Charge transfer with six strictly correlated electrons on 8 sites of a square lattice

A finite lattice model has six electrons, at most two per site. The sites are A (0,0), B (0,1), C (1,1), D (1,2), E (2,2), F (0,3), G (1,3), H (1,4):

  A
  B C
    D E
  F G
    H

The softened Coulomb pair energy 120/√(r² + 1) is rounded to w = 85, 69, 54, 49, 40, 38, 36, 28 at squared distances r² = 1, 2, 4, 5, 8, 9, 10, 17. A pair on one site has w = 120. For 0 ≤ x ≤ 1 the mean occupations are ρ = A 0.5, B 0.3 + x, C x, D 0.9, E 0.6, F 1.3 − x, G 0.8, H 1.6 − x. A plan is a mixture of configurations (lists of occupied sites) with these means, and V(x) is the least mean repulsion of any plan.

The pair energies are
    A   B   C   D   E   F   G   H
A 120  85  69  49  40  38  36  28
B     120  85  69  49  54  49  36
C         120  85  69  49  54  38
D             120  85  69  85  54
E                 120  49  69  49
F                     120  85  69
G                         120  85
H                             120

Lower bounds. For a potential u on the sites, let c be the least of repulsion minus summed u over the 784 configurations. Averaging over a plan gives V(x) ≥ c + Σ u_i ρ_i(x), a line of slope u_B + u_C − u_F − u_H. Each u below is optimal at the stated x, and a configuration that attains c is in brackets.
1. At x = 0, u = (0, 65, 82, 181, 108, 197, 216, 172) has c = 890 − 874 = 16 (ADEFGH) and Σuρ = 951.3 − 222x, so V ≥ 967.3 − 222x.
2. At x = 1, u = (20, 112, 117, 148, 71, 47, 96, 0) has c = 978 − 564 = 414 (ABCDEG) and Σuρ = 357.3 + 182x, so V ≥ 771.3 + 182x.
3. Lines 1 and 2 cross at x ≈ 0.49, where u = (0, 73, 75, 142, 65, 88, 133, 88) has c = 823 − 456 = 367 (ABDEFH) and Σuρ = 550.3 − 28x, so V ≥ 917.3 − 28x.
4. Lines 1 and 3 cross at x ≈ 0.26, where u = (0, 66, 68, 135, 65, 150, 173, 128) has c = 891 − 652 = 239 (ABDFGH) and Σuρ = 718.5 − 144x, so V ≥ 957.5 − 144x.
5. Lines 2 and 3 cross at x ≈ 0.70, where u = (0, 73, 86, 124, 47, 59, 104, 16) has c = 907 − 403 = 504 (ABCDGH) and Σuρ = 347.2 + 84x, so V ≥ 851.2 + 84x.
6. Lines 1 and 4 cross at x ≈ 0.13, where u = (0, 65, 82, 152, 79, 168, 187, 143) has c = 893 − 732 = 161 (ACDFGH) and Σuρ = 800.5 − 164x, so V ≥ 961.5 − 164x.
7. Lines 3 and 4 cross at x ≈ 0.35, where u = (0, 66, 68, 135, 65, 120, 173, 128) has c = 891 − 622 = 269 (ABDFGH) and Σuρ = 679.5 − 114x, so V ≥ 948.5 − 114x.
8. Lines 3 and 5 cross at x ≈ 0.59, where u = (0, 73, 86, 153, 76, 88, 133, 88) has c = 823 − 478 = 345 (ABDEFH) and Σuρ = 566.8 − 17x, so V ≥ 911.8 − 17x.
9. Lines 2 and 5 cross at x ≈ 0.82, where u = (0, 89, 94, 125, 51, 56, 105, 9) has c = 907 − 422 = 485 (ABCDGH) and Σuρ = 341 + 118x, so V ≥ 826 + 118x.
10. Lines 3 and 7 cross at x ≈ 0.36, where u = (0, 66, 68, 135, 65, 88, 141, 96) has c = 868 − 503 = 365 (ABDEGH) and Σuρ = 561.1 − 50x, so V ≥ 926.1 − 50x.
11. Lines 5 and 9 cross at x ≈ 0.74, where u = (0, 85, 93, 131, 54, 59, 111, 16) has c = 907 − 436 = 471 (ABCDGH) and Σuρ = 366.9 + 103x, so V ≥ 837.9 + 103x.
12. Lines 2 and 9 cross at x ≈ 0.85, where u = (20, 109, 114, 145, 71, 47, 96, 0) has c = 978 − 555 = 423 (ABCDEG) and Σuρ = 353.7 + 176x, so V ≥ 776.7 + 176x.
13. Lines 9 and 11 cross at x ≈ 0.79, where u = (0, 86, 94, 131, 54, 59, 111, 15) has c = 907 − 437 = 470 (ABCDGH) and Σuρ = 365.6 + 106x, so V ≥ 835.6 + 106x.

Upper bounds. At both ends, and wherever the highest line changes, a plan attains it:
x = 0: 0.3 ADEFGH + 0.2 ADFGHH + 0.2 BDFGHH + 0.2 DEFFHH + 0.1 BEFFGH costs 0.3·890 + 0.2·954 + 0.2·1019 + 0.2·1043 + 0.1·971 = 967.3.
Lines 1 and 6, x = 5.8/58 = 0.1: 0.3 ADEFGH + 0.2 BDEFHH + 0.2 BDFGHH + 0.1 ADFFGH + 0.1 ADFGHH + 0.1 CEFFGH costs 0.3·890 + 0.2·911 + 0.2·1019 + 0.1·979 + 0.1·954 + 0.1·988 = 945.1.
Lines 6 and 4, x = 4/20 = 0.2: 0.3 ADEFGH + 0.2 ACDFGH + 0.2 BDEFHH + 0.2 BDFGHH + 0.1 BEFFGH costs 0.3·890 + 0.2·893 + 0.2·911 + 0.2·1019 + 0.1·971 = 928.7.
Lines 4 and 7, x = 9/30 = 0.3: 0.3 ACDFGH + 0.2 BDEFGH + 0.2 BDEFHH + 0.1 ABEFGH + 0.1 ADEFGH + 0.1 BDFGHH costs 0.3·893 + 0.2·956 + 0.2·911 + 0.1·821 + 0.1·890 + 0.1·1019 = 914.3.
Lines 7 and 10, x = 22.4/64 = 0.35: 0.35 ACDFGH + 0.3 BDEFGH + 0.2 BDEFHH + 0.1 ABEFGH + 0.05 ABDGHH costs 0.35·893 + 0.3·956 + 0.2·911 + 0.1·821 + 0.05·899 = 908.6.
Lines 10 and 3, x = 8.8/22 = 0.4: 0.3 ACDFGH + 0.2 BDEFGH + 0.2 BDEFHH + 0.1 ABDEGH + 0.1 ABDFGH + 0.1 BCEFGH costs 0.3·893 + 0.2·956 + 0.2·911 + 0.1·868 + 0.1·891 + 0.1·889 = 906.1.
Lines 3 and 8, x = 5.5/11 = 0.5: 0.2 ABDEGH + 0.2 ACDFGH + 0.2 BCDFGH + 0.1 ABDEFH + 0.1 BCEFGH + 0.1 BDEFGH + 0.1 BDEFHH costs 0.2·868 + 0.2·893 + 0.2·966 + 0.1·823 + 0.1·889 + 0.1·956 + 0.1·911 = 903.3.
Lines 8 and 5, x = 60.6/101 = 0.6: 0.3 ABDEGH + 0.3 BCDFGH + 0.1 ABDEFH + 0.1 ACDFGH + 0.1 BCDEFH + 0.1 BCEFGH costs 0.3·868 + 0.3·966 + 0.1·823 + 0.1·893 + 0.1·909 + 0.1·889 = 901.6.
Lines 5 and 11, x = 13.3/19 = 0.7: 0.2 ABCDGH + 0.2 ABDEGH + 0.2 BCDEFH + 0.2 BCDFGH + 0.1 ABDEFG + 0.1 BCEFGH costs 0.2·907 + 0.2·868 + 0.2·909 + 0.2·966 + 0.1·911 + 0.1·889 = 910.
Lines 11 and 13, x = 2.3/3 = 23/30: 1/3 ABCDGH + 0.2 BCDEFH + 1/6 ABDEFG + 0.1 BCEFGH + 1/15 BBDEGH + 1/15 BCDEGH + 1/15 BCDFGH costs (1/3)·907 + 0.2·909 + (1/6)·911 + 0.1·889 + (1/15)·953 + (1/15)·961 + (1/15)·966 = 13753/15.
Lines 13 and 9, x = 9.6/12 = 0.8: 0.4 ABCDGH + 0.2 BCDEFH + 0.1 ABDEFG + 0.1 BBDEGH + 0.1 BCDEFG + 0.1 BCEFGH costs 0.4·907 + 0.2·909 + 0.1·911 + 0.1·953 + 0.1·1005 + 0.1·889 = 920.4.
Lines 9 and 12, x = 49.3/58 = 0.85: 0.4 ABCDGH + 0.2 BCDEFH + 0.15 BBDEGH + 0.15 BCDEFG + 0.1 ABCEFG costs 0.4·907 + 0.2·909 + 0.15·953 + 0.15·1005 + 0.1·880 = 926.3.
Lines 12 and 2, x = 5.4/6 = 0.9: 0.4 ABCDGH + 0.2 BCDEFH + 0.1 ABCDEG + 0.1 BBCEFG + 0.1 BBDEGH + 0.1 BCDEFG costs 0.4·907 + 0.2·909 + 0.1·978 + 0.1·969 + 0.1·953 + 0.1·1005 = 935.1.
x = 1: 0.3 ABCDEG + 0.2 ABCDGH + 0.2 BBCDGH + 0.2 BCDEFH + 0.1 BBCEFG costs 0.3·978 + 0.2·907 + 0.2·999 + 0.2·909 + 0.1·969 = 953.3.
Mixing neighbouring plans attains it in between, so V is exact throughout. Its greatest sag below its end-to-end chord is 57.3, and relative to that the largest gap was 77% with 2 lines, 21% with 3 or 4, 4.4% with 5 to 8, 1.4% with 9 or 10, 0.47% with 11 and 0.14% with 12.

At a kink two potentials are optimal, so their difference stops a combination of counts n from fluctuating:
x | slope | in every optimal plan
0.1 | −222 → −164 | n(ABC) = 1
0.2 | −164 → −144 | 15n(B) + 14n(A) − n(H) − 3n(D) − 4n(F) = 6, and also n(AB) = 1
0.3 | −144 → −114 | n(F) = 1
0.35 | −114 → −50 | n(FGH) = 3
0.4 | −50 → −28 | 7n(BCD) − 8n(GH) = −2
0.5 | −28 → −17 | n(CDE) = 2
0.6 | −17 → 84 | 29n(ABC) − 43n(H) = 15
0.7 | 84 → 103 | 5n(B) − 7n(AFH) = −9
23/30 | 103 → 106 | n(BC) − n(H) = 1
0.8 | 106 → 118 | 3n(B) + 2n(AC) + n(EF) = 7, and also n(ABCE) = 3
0.85 | 118 → 176 | n(FGH) = 2
0.9 | 176 → 182 | n(BCD) = 3
For any bias b between −17 and 84, V(x) − bx is least at x = 0.6.